³⁴Cl in the s1/2–d3/2 shell model with a Gaussian force

³⁴Cl is modelled as three protons and three neutrons outside an inert ²⁸Si core, in the finite basis of the orbits 1s1/2 and 0d3/2 at ε = 0 and 1.3 MeV. They interact only through the force v exp(−r₁₂²/(0.6 b)²), for oscillator orbitals of length b, with v = −60, −60, 12 and 12 MeV in triplet-even, singlet-even, triplet-odd and singlet-odd states. Bound the ground-state energy E, the lowest of 84 levels.

Bounds are rounded outwards (lower ones down, upper ones up). Gaps come from the printed numbers.

Diagonal elements of the interaction V, in MeV:
s1/2–s1/2, J = 0, 1: −1.68, −1.68
s1/2–d3/2, J = 1, 2: −1.19, −0.68 (T = 0) and 0.09, −0.43 (T = 1)
d3/2–d3/2, J = 0…3: −1.27, −0.85, −0.27, −1.13
Between J = 0 pairs in s1/2, d3/2, V ≈ [−1.68, −0.54; −0.54, −1.27].

Average over all determinants of protons (s1/2)² (d3/2)¹, neutrons (s1/2)² (d3/2)¹. Pair counts times means of the unrounded V, isospin 0 then 1, are 3·(−1.683) + 3·(−1.683) for s1/2–s1/2, 2·(−0.873) + 6·(−0.234) for s1/2–d3/2 and (5/8)·(−1.048) + (3/8)·(−0.440) for d3/2–d3/2. With Σε = 2.6, this centroid gives E ≤ −11.46.

H is the sum over 15 pairs of V + (ε₁ + ε₂)/5, whose lowest eigenvalues, with their (J, T), are at least −1.933 (0, 1), −1.742 (1, 0), −1.246 (1, 0) and −0.612 (3, 0). So E ≥ 15·(−1.933) ≥ −29.00. By Yang's bound one pair state holds at most 6·8/(2·12) = 2 pairs, so filling the multiplets gives E ≥ 6·(−1.933) + 6·(−1.742) + 3·(−1.246) ≥ −25.79.

Minimizing ⟨H⟩ over two-body density matrices that obey necessary conditions gives a lower bound. Coupled to good angular momentum, the matrix has 15 entries. D, Q and G require ⟨O†O⟩ ≥ 0 for O = aa, a†a† and a†a, and T1 and T2 require ⟨O†O + OO†⟩ ≥ 0 for a†a†a† and a†a†a, in blocks labelled by the rank and isospin of O. Where a row's optimum clearly violates a block not yet imposed, one is named.
conditions | blocks, largest size | E ≥ | gap | violated eigenvalue | time
D | 6, 3 | −28.99 | 2369% | G(1, 0): −5.0 | 8 ms
DQ | 12, 3 | −23.63 | 1614% | G(1, 0): −2.0 | 10 ms
DG | 14, 4 | −13.26 | 154% | Q(1, 0): −0.039 | 20 ms
DQG | 20, 4 | −13.24 | 151% | T2(3/2, 1/2): −0.11 | 20 ms
+T1 | 27, 5 | −12.52 | 49% | T2(1/2, 3/2): −0.031 | 20 ms
+T2 | 36, 17 | −12.37 | 28% | – | 50 ms
From above, Hartree–Fock (40 ms) gives −11.84 and diagonalization (84 states, 6 ms) gives −12.17. So −12.37 ≤ E ≤ −12.17 MeV, with the lower bound from the +T2 row, whose own certificate isn't printed. Gaps to that upper bound are shares of 0.71 MeV, the trial state's gain below the centroid.

In the trial state, the DQG certificate's squares make up its gap of 1.07 MeV (G 90%, D 7%, Q 3%). Of its 8 G blocks, these matter most. Listed, from unrounded values, are the lowest eigenvalue at the DQ optimum, the MeV lost if the block is dropped, its squares' value in the trial state, and the main transitions in its leading square.
block | eigenvalue | loss | value | transitions
(0, 1) | 1.33 | 1.5 | 0.33 | 87% s1/2→s1/2, 13% d3/2→d3/2
(1, 0) | −2.00 | 1.4 | 0.11 | 71% s1/2→s1/2, 25% d3/2→s1/2
(1, 1) | −0.33 | 0.56 | 0.44 | 45% d3/2→s1/2, 27% s1/2→s1/2, 24% d3/2→d3/2
(2, 0) | −2.00 | 0.069 | 0.08 | 85% d3/2→s1/2, 14% s1/2→d3/2

The orbits' occupations (uncertified), and the number of pairs in the fullest J = 0 isotriplet, with I the total spin:
optimum | s1/2 | d3/2 | pairs | ⟨I²⟩
DQ | 2.00 | 4.00 | 15.00 | −66.0
DQG | 3.45 | 2.55 | 2.87 | 0.0
+T1 | 3.85 | 2.15 | 2.95 | 1.6
+T2 | 3.89 | 2.11 | 2.90 | 1.0
Hartree–Fock | 3.98 | 2.02 | 2.98 | 12.0
diagonalization | 3.94 | 2.06 | 2.95 | 0

With ⟨H⟩ ≤ −12.16 (just above the upper bound) added, the last rung proves that the lowest state has, on average, 3.67 to 3.99 nucleons in s1/2 and 2.01 to 2.33 in d3/2.